Ground-state bootstrap of an anharmonic well in a magnetic field

A spinless particle of unit mass and charge moves in ℝ³, with ħ = 1, in a uniform field B = 1 along z. H = ½(p − A)² + V, with A = ½B(−y, x, 0) and
  V = 0.5x² + x⁴ + y² + 0.5y⁴ + 0.25z⁴ − 0.5x²z² + 2xz − 0.5y²z².
Bound the ground energy E₀ on both sides.

Bounds, including those on V and trial energies, are rounded outwards (lower ones down, upper ones up). Widths and growth factors come from the printed numbers.

Expanded,
  H = 0.5p_x² + 0.5p_y² + 0.5p_z² − 0.5xp_y + 0.5yp_x + x⁴ − 0.5x²z² + 0.5y⁴ − 0.5y²z² + 0.25z⁴ + 0.625x² + 2xz + 1.125y².
Means are averaged over the symmetries y → −y with complex conjugation; (x, y, z) → (−x, −y, −z). The equations of motion are
  i[H, x] = p_x + 0.5y
  i[H, y] = p_y − 0.5x
  i[H, z] = p_z
  i[H, p_x] = 0.5p_y − 4x³ + xz² − 1.25x − 2z
  i[H, p_y] = −0.5p_x − 2y³ + yz² − 2.25y
  i[H, p_z] = x²z + y²z − z³ − 2x
and stationarity gives
  O = xy: ⟨xp_y⟩ + ⟨yp_x⟩ − 0.5⟨x²⟩ + 0.5⟨y²⟩ = 0
  O = xp_x: ⟨p_x²⟩ + 0.5⟨xp_y⟩ + 0.5⟨yp_x⟩ − 4⟨x⁴⟩ + ⟨x²z²⟩ − 1.25⟨x²⟩ − 2⟨xz⟩ = 0
  O = yp_y: ⟨p_y²⟩ − 0.5⟨xp_y⟩ − 0.5⟨yp_x⟩ − 2⟨y⁴⟩ + ⟨y²z²⟩ − 2.25⟨y²⟩ = 0
  O = zp_z: ⟨p_z²⟩ + ⟨x²z²⟩ + ⟨y²z²⟩ − ⟨z⁴⟩ − 2⟨xz⟩ = 0
  O = p_xp_y: −0.5⟨p_x²⟩ + 0.5⟨p_y²⟩ − 4⟨x³p_y⟩ + ⟨xz²p_y⟩ − 2⟨y³p_x⟩ + ⟨yz²p_x⟩ − 1.25⟨xp_y⟩ − 2.25⟨yp_x⟩ − 2⟨zp_y⟩ = 0
No operator lowers the ground energy, so ⟨O†[H, O]⟩ ≥ 0:
  O = x − iy: −⟨xp_y⟩ + ⟨yp_x⟩ + 0.5⟨x²⟩ + 0.5⟨y²⟩ + 1 ≥ 0
  O = p_x + ip_y: −0.5⟨p_x²⟩ − 0.5⟨p_y²⟩ + 4⟨x³p_y⟩ − ⟨xz²p_y⟩ − 2⟨y³p_x⟩ + ⟨yz²p_x⟩ + 1.25⟨xp_y⟩ − 2.25⟨yp_x⟩ + 2⟨zp_y⟩ + 6⟨x²⟩ + 3⟨y²⟩ − ⟨z²⟩ + 1.75 ≥ 0
  O = p_x − ip_y: 0.5⟨p_x²⟩ + 0.5⟨p_y²⟩ − 4⟨x³p_y⟩ + ⟨xz²p_y⟩ + 2⟨y³p_x⟩ − ⟨yz²p_x⟩ − 1.25⟨xp_y⟩ + 2.25⟨yp_x⟩ − 2⟨zp_y⟩ + 6⟨x²⟩ + 3⟨y²⟩ − ⟨z²⟩ + 1.75 ≥ 0
  O = p_x − ix: −⟨p_x²⟩ + 0.5⟨xp_y⟩ − 0.5⟨yp_x⟩ − 4⟨x⁴⟩ + ⟨x²z²⟩ + 4.75⟨x²⟩ − 2⟨xz⟩ − 0.5⟨z²⟩ + 1.125 ≥ 0
  O = p_z − iz: −⟨p_z²⟩ + ⟨x²z²⟩ + ⟨y²z²⟩ − ⟨z⁴⟩ − 0.5⟨x²⟩ − 2⟨xz⟩ − 0.5⟨y²⟩ + 1.5⟨z²⟩ + 0.5 ≥ 0

The lowest Landau level and V ≥ −1.441, which a sum of squares proves, give E₀ ≥ −0.941. With mixed moments, H equals −0.2 + Σ v†Gv, where the positive pivots of G's Gaussian elimination show that it is a sum of squares:
  v = (z², y², x², 1), G = [0.25, −0.25, −0.25, −0.312; −0.25, 0.5, 0, 0.4585; −0.25, 0, 1, −0.5575; −0.312, 0.4585, −0.5575, 1.66], pivots ≈ 0.25, 0.25, 0.50, 0.14
    v†Gv = x⁴ − 0.5x²z² + 0.5y⁴ − 0.5y²z² + 0.25z⁴ − 1.115x² + 0.917y² − 0.624z² + 1.66
  v = (ip_z, p_y, ip_x, z, iy, x), G = [0.5, 0.216, 0, 0.394, 0, 0.486; 0.216, 0.5, −0.306, 0, −0.279, −0.25; 0, −0.306, 0.5, 0.378, 0.25, 0.787; 0.394, 0, 0.378, 0.624, 0.154, 1; 0, −0.279, 0.25, 0.154, 0.208, 0.381; 0.486, −0.25, 0.787, 1, 0.381, 1.74], pivots ≈ 0.50, 0.41, 0.27, 0.011, 0.011, 0.0028
    v†Gv = 0.5p_x² + 0.5p_y² + 0.5p_z² − 0.5xp_y + 0.5yp_x + 1.74x² + 2xz + 0.208y² + 0.624z² − 1.46
So E₀ ≥ −0.2.

By themselves, squares O†O with O above weight 2 add nothing, since their leading terms can't cancel. They count in the rows that impose both ⟨O†O⟩ ≥ 0 and ⟨O†[H, O]⟩ ≥ 0. The weights are 1 for x, y and z and 2 for each momentum. The table has the least and greatest ⟨H⟩ that the constraints allow, for all O up to a weight, from exactly checked semidefinite duals. The width between them is relative to E₀ − min V ≈ 2.99.

constraints | free moments | lower | upper | width | seconds
squares only | 21 | −0.04 | none | — | 0.03
both, weight 2 | 20 | −0.04 | 3.03 | 1.0 | 0.08
both, weight 3 | 56 | 1.492 | 1.86 | 0.12 | 0.4
both, weight 4 | 121 | 1.5482 | 1.624 | 0.025 | 5
both, weight 5 | 245 | 1.551424 | 1.5564 | 0.0017 | 67

A trial state with 24 oscillator states a mode gives E₀ ≤ 1.551480. With constraints left out at weight 4, each bound's distance from the opposite end of the best interval, [1.551424, 1.551480], grows by the factor in brackets:

restriction | lower | upper
momenta appear in no product | 1.454 (×30) | 2.77 (×17)
no product of two momenta | 1.537 (×4.4) | 1.634 (×1.1)
no O above weight 2 mixes variables | 1.28 (×83) | 2.00 (×6.2)
⟨O†[H, O]⟩ ≥ 0 only to weight 3, stationarity kept | 1.492 (×18) | 1.86 (×4.3)
⟨O†O⟩ only to weight 3 | 1.506 (×14) | 1.70 (×2.0)

With ⟨H⟩ at most the trial state's energy, the constraints bound other means, beside uncertified values.

mean of | certified at weight 4 | an optimum with squares only
L = xp_y − yp_x | [0.172, 0.202] | 0.49
x² + y² | [0.934, 0.985] | 2.25
x² − y² | [0.271, 0.305] | 0.61
(x² + y²)² | [1.55, 1.68] | 5.07

The trial states (x + iy)ᵐ exp(−(x² + y²)/4v − z²/2.04) have energies
  m = 0: 0.25/v + 897953/2040000 + 1.24v + 4.5v² ≤ 2.029 at v = 0.26
  m = 1: 0.5/v − 122047/2040000 + 2.48v + 13.5v² ≤ 3.397 at v = 0.24
At B = 0, weight 4 and a trial state put the ground energy in [1.4733, 1.4768], so the diamagnetic shift is in [0.07462, 0.07818]. In other fields, at weight 4:

B | E₀ | ⟨xp_y − yp_x⟩
0.5 | [1.492, 1.571] | [0.076, 0.135]
1.5 | [1.638, 1.710] | [0.23, 0.42]
2 | [1.757, 1.826] | [0.31, 0.57]